An electron in a hard sphere with an electric field and a magnetic field

In atomic units and without spin, H = ½(p + A)² + 6z, with A = 4(−y, x, 0), in the continuum ball r < 1, with ψ = 0 at its wall. Enclose E, the lowest level with L_z = −2. Levels are counted within that sector.

Bounds are rounded outwards (lower ones and floors down, upper ones up). Gaps come from the printed numbers.

Split off U = 6z + 8(x² + y²), which is at least −6 in the ball. The rest, including 4L_z, separates, and local energies bound its first levels:
level | orbital | at least | with U = −6
1 | 3d | 8.60 | 2.60
2 | 4f | 16.41 | 10.41
3 | 5g | 25.47 | 19.47

Try f = r²(1 − r)Y(2, −2), where Y(ℓ, m) are normalized spherical harmonics with Condon–Shortley signs.
  zY(2, −2) = r[(√7/7)Y(3, −2)], and ⟨r⟩ = 7/10.
  (x² + y²)Y(2, −2) = r²[(6/7)Y(2, −2) − (2√3/21)Y(4, −2)], and ⟨r²⟩ = 28/55.
With ⟨½p²⟩ = 18, E ≤ 18 − 8 + 192/55 ≤ 13.50, and the variance is 152.7. Temple's bound E ≥ ⟨H⟩ − variance/(ρ − ⟨H⟩) needs a floor ρ under level 2 but above ⟨H⟩, and 10.41 is too low.

To raise it, replace U by sU − 6(1 − s), so that every level rises with s. A floor ρ for one level then stays valid at larger s. There, each negative root of (H − ρ)v = μ(H − ρ)²v in a basis gives a floor ρ + 1/μ for one of the levels below (Lehmann). With 105 polynomials, and each s chosen beforehand from their Ritz values:
s | floor used | new floors, from level 1 | seconds, given the matrices
1 | 19.47 for level 3 | 11.22, 18.87 | 0.006
With ρ = 18.87 as the floor for level 2, the single function f gives E ≥ 13.491 − 152.7/5.379 ≥ −15. Two orthogonal functions, each normalized, do better:
function | row of H | row of H² | coefficient
r²(1 − r)Y(2, −2) | 13.4909, 7.7770 | 334.685, 826.850 | 30
r²(1 − r)(r − 7/10)Y(2, −2) | 7.7770, 43.2850 | 826.850, 3627.807 | −7
That mixture has ⟨H⟩ ≈ 10996.435/949 ≈ 11.5874, ⟨H²⟩ ≈ 131702.043/949 ≈ 138.780 and variance 4.51, so 10.96 ≤ E ≤ 11.59.

Lehmann's lower bound is Temple's for the best mixture. Here it and Ritz's upper bound use polynomials in r, x, y and z that vanish at the wall, and Δ ≈ 7.65 is the distance to level 2.
degree | functions | Lehmann from 18.87 | Ritz | gap/Δ | seconds, given the matrices
3 | 1 | −15 | 14 | 3.8 | 0.004
4 | 3 | 10.96 | 11.40 | 0.058 | 0.003
5 | 6 | 10.97 | 11.26 | 0.038 | 0.003
6 | 10 | 11.2182 | 11.2242 | 7.8e-4 | 0.003
7 | 15 | 11.2204 | 11.2225 | 2.7e-4 | 0.003
9 | 28 | 11.222227 | 11.222239 | 1.6e-6 | 0.003
11 | 45 | 11.222238585 | 11.222238610 | 3.3e-9 | 0.004
The first floor, 10.41, is below E itself.

The best function has ⟨z⟩ ≈ −0.104 (f has 0) and ⟨x² + y²⟩ ≈ 0.352 (f has 0.436), and its largest weights are 0.95636 on Y(2, −2), 0.04013 on Y(3, −2), 0.00339 on Y(4, −2), 1.1e-4 on Y(5, −2) and 4.2e-6 on Y(6, −2) (uncertified).

Scaling the applied fields:
factor | steps in s | level 2's floor before | after | lower | upper
0.1 | 0 | 23.01 | 23.01 | 15.8359 | 15.8360
0.3 | 1 | 20.21 | 22.24 | 14.4526 | 14.4527
0.7 | 1 | 14.61 | 20.03 | 12.3159 | 12.3160
1 | 1 | 10.41 | 18.87 | 11.2222 | 11.2223
1.3 | 2 | 6.21 | 18.11 | 10.5036 | 10.5037